Boundary terms in a cluster bound for the Hubbard model on a chain with hexagons and five sites per cell at n = 1

Spin-½ electrons move on an infinite one-dimensional lattice with sites A, B, C, D and E in each cell. Each cell's bonds, with the far end's cell offset in brackets, are of two types:
  α: A–B, C–D(1)
  β: B–E, C–E, D–E, A–E(1)
Coordination numbers are 2 for A, B, C and D, and 4 for E.

  H = −Σ_bonds t T_ij + Σ_sites (U/2) q_i²,

with T_ij = Σ_σ (c†_iσ c_jσ + h.c.) and q_i = n_i − 1. Here t = 1 and U = 12. There is n = 1 electron per site, and e is the ground-state energy per site.

Take the cluster A0 B0 B1 C1 D1 E1, with sites numbered 1 to 6 in that order. Sites are named by position, so B1 is site B of cell 1. Which equalities between the means of equivalent operators raise its lower bound on e most, starting from equal weights?

Bounds are rounded outwards (lower ones down, upper ones up). Gaps and percentages come from the printed numbers.

Averaging a ground state over the lattice's symmetries keeps its energy and gives equivalent terms equal means. The equivalent sites are A ~ B ~ C ~ D. So if a cluster operator h has the same total coefficient, for each type of term, as one cell of H, then 5e = ⟨h⟩, which is at least the lowest level λ of h over all sectors of particle number and Sᶻ. Particle–hole symmetry makes a chemical potential unnecessary. A cluster's means refer to the lowest state of h, or to a mixture if there are several. The cluster has the bonds α 12, β 16 36 46 56. Equal weights give
  h = −2 T_12 − (T_16 + T_36 + T_46 + T_56) + 4.8(q_1² + q_2² + q_3² + q_4² + q_5²) + 6 q_6²,
and e ≥ −0.4544. The largest sector has 400 states. Some of the means that should agree are (uncertified)
  q_1² 0.124, q_2² 0.116, q_3² 0.022, q_4² 0.022, q_5² 0.022;
  T_16 0.229, T_36 0.464, T_46 0.464, T_56 0.464.

Upper bounds come from trial states. Uncorrelated sites, filled at random so as to minimize just the on-site terms, have energy 0. A Hartree–Fock state in a doubled cell (local spins up to 0.49, hardly any net spin) gives e ≤ −0.1977. Matrix-product states of bond dimension 16, 40 and 100 give e ≤ −0.2451, −0.2532 and −0.2536. A gap is the distance from a lower bound to −0.2536, relative to the energy 0.2536 gained over the uncorrelated sites.

If operators F and G are equivalent in the lattice, a multiple of F − G may be added to h, and the best one forces ⟨F⟩ = ⟨G⟩. We write S_i for the spin at i, Y_ij = Σ_σ (c†_iσ c_jσ + h.c.)(n_i,−σ − n_j,−σ)² and S_ij = ½ c†_i σ c_j + h.c. (σ being the Pauli matrices). For the five types of operator whose means disagree most, among simple ones on up to three orbitals, imposing just the most violated relation gives
  S_1·S_6 − S_3·S_6, with mean 0.323: e ≥ −0.4446;
  Y_36 − Y_16, with mean 0.257: e ≥ −0.4481;
  T_36 − T_16, with mean 0.235: e ≥ −0.4495;
  S_4·S_5 − S_1·S_3, with mean 0.204: e ≥ −0.4478;
  S_3·S_4 − S_1·S_5, with mean 0.204: e ≥ −0.4478.
Each step below makes such trials and keeps the best, reoptimizing all coefficients. An arrow is a translation, and ~ another symmetry.
step | F | G | their sites | ⟨F⟩, ⟨G⟩ before | both after | lower bound | its rise as a share of the starting gap
1 | S_1·S_6 | S_3·S_6 | A0 E1 ~ B1 E1 | −0.060, −0.383 | −0.128 | −0.4446 | 4.9%
2 | S_4·S_5 | S_1·S_3 | C1 D1 ~ A0 B1 | 0.238, 0.026 | 0.090 | −0.4335 | 5.5%
3 | q_1² | q_3² | A0 ~ B1 | 0.121, 0.015 | 0.065 | −0.3767 | 28%
4 | T_36 | T_16 | B1 E1 ~ A0 E1 | 0.646, 0.264 | 0.353 | −0.3592 | 8.7%
5 | S_1·S_6 | S_4·S_6 | A0 E1 ~ C1 E1 | −0.213, −0.370 | −0.221 | −0.3582 | 0.5%
6 | q_1² | q_4² | A0 ~ C1 | 0.074, 0.017 | 0.052 | −0.3344 | 12%
7 | T_46 | T_36 | C1 E1 ~ B1 E1 | 0.582, 0.349 | 0.407 | −0.3221 | 6.1%
8 | S_6·S_15 | S_6·S_34 | E1 A0 D1 ~ E1 B1 C1 | −0.035, −0.235 | −0.047 | −0.3171 | 2.5%
9 | S_3·S_6 | S_5·S_6 | B1 E1 ~ D1 E1 | −0.247, −0.461 | −0.312 | −0.3145 | 1.3%
10 | S_3·S_5 | S_1·S_4 | B1 D1 ~ A0 C1 | 0.207, 0.126 | 0.137 | −0.3137 | 0.4%
11 | q_3² | q_5² | B1 ~ D1 | 0.053, 0.022 | 0.044 | −0.3046 | 4.5%
12 | T_56 | T_16 | D1 E1 ~ A0 E1 | 0.567, 0.404 | 0.441 | −0.2960 | 4.3%

At step 3 the largest mismatch, 0.201 between S_1·S_6 and S_4·S_6, would have gained 0.0008, against 0.0568 for the one kept. Steps 1, 2, 5, 8, 9 and 10 bring in operators that h did not contain. Rounded to three decimals, the final certificate adds to h
  −0.17(S_1·S_6 − S_3·S_6) + 0.093(S_4·S_5 − S_1·S_3) + 8.972(q_1² − q_3²) + 0.908(T_36 − T_16) − 0.047(S_1·S_6 − S_4·S_6) + 4.813(q_1² − q_4²) + 0.454(T_46 − T_36) + 0.206(S_6·S_15 − S_6·S_34) − 0.124(S_3·S_6 − S_5·S_6) + 0.093(S_3·S_5 − S_1·S_4) + 4.159(q_3² − q_5²) + 0.479(T_56 − T_16).
With 0, 1, 2, … electrons the lowest levels are about 30.00, 10.71, 4.00, −0.62, −1.442, −1.459, −1.480, −1.459, −1.442, −0.62, 4.00, 10.71, 30.00. The proved minimum gives e ≥ −1.4802/5 ≥ −0.2961. A separate certificate, not shown, has less rounded coefficients, and its own minimum over all particle numbers gives −0.2960.

Optimizing the weights of H's terms imposes 7 relations and gives −0.2953. Whole families, with P_ij = c†_i↑ c†_i↓ c_j↓ c_j↑ + h.c., X_ij = Σ_σ (c†_iσ c_jσ + h.c.)(n_i,−σ − ½) and R_kij = c†_k↑ c†_k↓ (c_i↓ c_j↑ + c_j↓ c_i↑) + h.c., add to that:
family | more relations | lower bound | share of that gap closed
+ q_k² S_i·S_j | 21 | −0.2810 | 34%
+ S_k·S_ij | 12 | −0.2853 | 24%
+ q_i² q_j² | 6 | −0.2879 | 18%
+ X_ij | 9 | −0.2891 | 15%
+ S_i·S_j | 6 | −0.2894 | 14%
+ Y_ij | 3 | −0.2901 | 12%
+ R_kij | 12 | −0.2912 | 10%
+ q_k T_ij | 12 | −0.2917 | 8.6%
+ P_ij | 6 | −0.2922 | 7.4%
+ q_i q_j | 6 | −0.2928 | 6.0%
+ q_k² T_ij | 9 | −0.2930 | 5.5%
+ the families on up to two orbitals together | 36 | −0.2808 | 35%
+ the families on up to three orbitals together | 102 | −0.2771 | 44%
The first eight families' largest mismatches at the optimized weights are q_5² S_4·S_6 0.003 against q_1² S_3·S_6 −0.009; S_6·S_14 −0.046 against S_6·S_35 −0.151; q_3² q_5² 0.011 against q_1² q_4² 0.002; X_34 0.033 against X_15 0.011; S_4·S_5 0.231 against S_1·S_3 0.129; Y_16 0.406 against Y_46 0.381; R_134 −0.0005 against R_534 −0.022; q_1 T_34 −0.0005 against q_5 T_34 −0.022.
The last row took 12 s from a warm start, and the twelve chosen relations reach 89% of its gain over their starting point.

The gap 0.0235 of the best bound splits among the terms of H by the difference of their uncertified means:
term | coefficient per site | mean in the bound | in the best trial state | part of the gap
q_i² on A, B, C and D | 4.8 | 0.0413 | 0.0360 | −0.025
q_i² on E | 1.2 | 0.0687 | 0.0577 | −0.013
T_ij on α bonds | −0.4 | 0.5934 | 0.5133 | 0.032
T_ij on β bonds | −0.8 | 0.4005 | 0.3627 | 0.030

Result: −0.2771 ≤ e ≤ −0.2536, a gap of 9.3%. The lower bound comes from adding the families on up to three orbitals together, by a separate certificate that is not shown. The best mean-field energy found, −0.1977, is too high by 0.0559 to 0.0794.